Casimir bounds for Mn₈ as a pair of butterflies linked at the wing tips

Sites 1, 2, 5, 6 are Mn³⁺ (s = 2); sites 3, 8 are Mn⁴⁺ (s = 3/2); sites 4, 7 are Mn²⁺ (s = 5/2). H = Σ J Sᵢ·Sⱼ over 12 bonds (model values, cm⁻¹):
J = 60 on 1–3, 2–3, 5–8, 6–8
J = 20 on 1–2, 5–6
J = 4 on 2–4, 3–7, 4–8, 5–7
J = 2 on 1–4, 6–7
Bound E₀, the lowest of its 360,000 energies, by splitting H into solvable pieces.

Bounds are rounded outwards (lower ones down, upper ones up). Gaps, the slack and its shares come from the printed numbers.

If H is a sum of pieces, E₀ is at least the sum of their lowest eigenvalues. S(A) sums the spins on the sites A, so S(A)² = Σ s(s+1) + 2Σ Sᵢ·Sⱼ. Two such spins of sizes a and b, coupled to c (written a ⊗ b → c), have S(A)·S(B) = [c(c+1) − a(a+1) − b(b+1)]/2. Images are under (1 6)(2 5)(3 8)(4 7).

Minimizing each bond, E₀ ≥ −2×20×2×(2 + 1) − 4×60×(3/2)×(2 + 1) − 2×2×2×(5/2 + 1) − 2×4×2×(5/2 + 1) − 2×4×(3/2)×(5/2 + 1) = −1446. That would need S₁·S(2,3,4) = −6 − 4.5 − 7 = −17.5, below its minimum −14.

A star is a site with some of its neighbours. A linear program shares the couplings among stars:
  2 S₁·S(2,3,4) ≥ −2×2×(6 + 1) = −28; likewise S₆·S(5,7,8)
  4 S₂·S(1,3,4) ≥ −4×2×(6 + 1) = −56; likewise S₅·S(6,7,8)
  4 S₃·S(1,2,7) ≥ −4×(3/2)×(13/2 + 1) = −45; likewise S₈·S(4,5,6)
  8 S₁·S(2,3) ≥ −8×2×(7/2 + 1) = −72; likewise S₆·S(5,8)
  6 S₂·S(1,3) ≥ −6×2×(7/2 + 1) = −54; likewise S₅·S(6,8)
  46 S₃·S(1,2) ≥ −46×(3/2)×(4 + 1) = −345; likewise S₈·S(5,6)
Pairs in several pieces get their full J: 8 + 6 + 4 + 2 = 20 on 1–2; 46 + 8 + 4 + 2 = 60 on 1–3; 46 + 6 + 2×4 = 60 on 2–3 (and pairs equivalent by symmetry). So E₀ ≥ −2×28 − 2×56 − 2×45 − 2×72 − 2×54 − 2×345 = −1200. No weights do better: ⟨Sᵢ·Sⱼ⟩ = −5.25 on 1–2, 5–6; −3.75 on 1–3, 2–3, 3–7, 4–8, 5–8, 6–8; −5 on 1–4, 2–4, 5–7, 6–7 obeys all such inequalities at this energy. But it makes S(1,2,3)² = 15.75 + 2×(−5.25 − 2×3.75) = −9.75, below its minimum 0.75.

Adding triangles:
  4 S₃·S(1,2,7) ≥ −4×(3/2)×(13/2 + 1) = −45; likewise S₈·S(4,5,6)
  9 S(1,2,3)² ≥ 9×(1/2)×(3/2) = 6.75; likewise S(5,6,8)²
  S(1,2,4)² ≥ (1/2)×(3/2) = 0.75; likewise S(5,6,7)²
  38 S₃·S(1,2) ≥ −38×(3/2)×(4 + 1) = −285; likewise S₈·S(5,6)
  2 S₂·S₄ ≥ −2×2×(5/2 + 1) = −14; likewise S₅·S₇
Pairs in several pieces get their full J: 18 + 2 = 20 on 1–2; 38 + 18 + 4 = 60 on 1–3, 2–3; 2×2 = 4 on 2–4 (and pairs equivalent by symmetry). Subtract the squares' s(s+1) terms, 18×3.75 + 40×6 + 2×8.75 = 325. So E₀ ≥ −2×45 + 2×6.75 + 2×0.75 − 2×285 − 2×14 − 325 = −998. Bicliques such as S(1,2)·S(3,4) gain nothing.

S(A)², S(B)² and S(A)·S(B) commute, so mixed pieces are solvable too, bonded or not:
  4 S₃·S(1,2,7) ≥ −4×(3/2)×(13/2 + 1) = −45; likewise S₈·S(4,5,6)
  56 S₃·S(1,2) + 10 S(1,2)² is least at 3/2 ⊗ 4 → 5/2: 56×(−7.5) + 10×20 = −220 [2 images]
  2 S₄·S(1,2) ≥ −2×(5/2)×(4 + 1) = −25; likewise S₇·S(5,6)
  2 S₂·S₄ ≥ −2×2×(5/2 + 1) = −14; likewise S₅·S₇
Pairs in several pieces get their full J: 56 + 4 = 60 on 1–3, 2–3; 2×2 = 4 on 2–4 (and pairs equivalent by symmetry). Subtract the squares' s(s+1) terms, 40×6 = 240. So E₀ ≥ −2×45 − 2×220 − 2×25 − 2×14 − 240 = −848.

Any state's mean energy bounds E₀ from above. A collinear state with 3, 4, 5, 6 down frustrates 1–2, 5–6 and gives −4×180 − 2×20 − 2×15 − 2×10 + 2×80 = −650. In a coupled state Sᵢ acts as gᵢS(A) (projection theorem), with g = 1 at first. Joining A to B adds the energy K times the product S(A)·S(B), where K = Σ J gᵢgⱼ over the bonds between them:
  Align S(1,2) to 4: g = 1/2, inner bonds 20×4 = 80.
  Align S(5,6) to 4: g = 1/2, inner bonds 20×4 = 80.
  S(5,6) with S₈, 4 ⊗ 3/2 → 5/2: product (8.75 − 20 − 3.75)/2 = −7.5, K = 2×60×(1/2) = 60, energy −450; g scales by (20 − 7.5)/8.75 = 10/7 and −3/7.
  S₄ with S(5,6,8), 5/2 ⊗ 5/2 → 5: product (30 − 8.75 − 8.75)/2 = 6.25, K = 4×(−3/7) = −12/7, energy −75/7; g scales by 1/2 and 1/2.
  S(1,2) with S₃, 4 ⊗ 3/2 → 5/2: product (8.75 − 20 − 3.75)/2 = −7.5, K = 2×60×(1/2) = 60, energy −450; g scales by (20 − 7.5)/8.75 = 10/7 and −3/7.
  S(1,2,3) with S₇, 5/2 ⊗ 5/2 → 5: product (30 − 8.75 − 8.75)/2 = 6.25, K = 4×(−3/7) = −12/7, energy −75/7; g scales by 1/2 and 1/2.
  S(1,2,3,7) with S(4,5,6,8), 5 ⊗ 5 → 0: product (0 − 30 − 30)/2 = −30, K = 2×2×(5/14)×(1/2) + 2×4×(5/14)×(1/2) = 15/7, energy −450/7.
So E₀ ≤ 2×80 − 2×450 − 2×75/7 − 450/7 = −5780/7, with S = 0.

method | certified E₀ | relative gap to −831.43
12 bonds | ≥ −1446.00 | 74%
+ 32 stars | ≥ −1200.00 | 44%
+ 4 triangles | ≥ −998.00 | 20%
+ 2 bicliques | ≥ −998.00 | 20%
8 pieces as above | ≥ −848.00 | 2.0%
SDP, ⟨O†O⟩ ≥ 0 for O linear in the spins (16 moments, <0.1 s) | ≥ −1031.20 | 24%
SDP, O quadratic (230 moments, <0.1 s) | ≥ −831.80 | 0.045%
collinear | ≤ −650.00 | 22%
coupled | ≤ −825.71 | 0.69%
matrix-product state (32 multiplets kept, S = 0, 0.5 s) | ≤ −831.43 | 0

Uncertified ⟨Sᵢ·Sⱼ⟩, averaged over images, in the matrix-product state (coupled state in brackets): 3.99 (4.00) on 1–2, −3.77 (−3.75) on 1–3, −5.80 (−5.36) on 1–4, −3.72 (−3.75) on 2–3, −5.99 (−5.36) on 2–4, −2.73 (−2.68) on 3–7. The last split's slack, −831.43 + 848 = 16.57, divides among its pieces by how far their means in that state (from unrounded correlations) exceed their minima:
piece | mean | minimum | share with images
4 S₃·S(1,2,7) | −40.85 | −45 | 50%
2 S₂·S₄ | −11.98 | −14 | 24%
2 S₄·S(1,2) | −23.58 | −25 | 17%
56 S₃·S(1,2) + 10 S(1,2)² | −219.31 | −220 | 8%
Rounding makes the shares total 99%.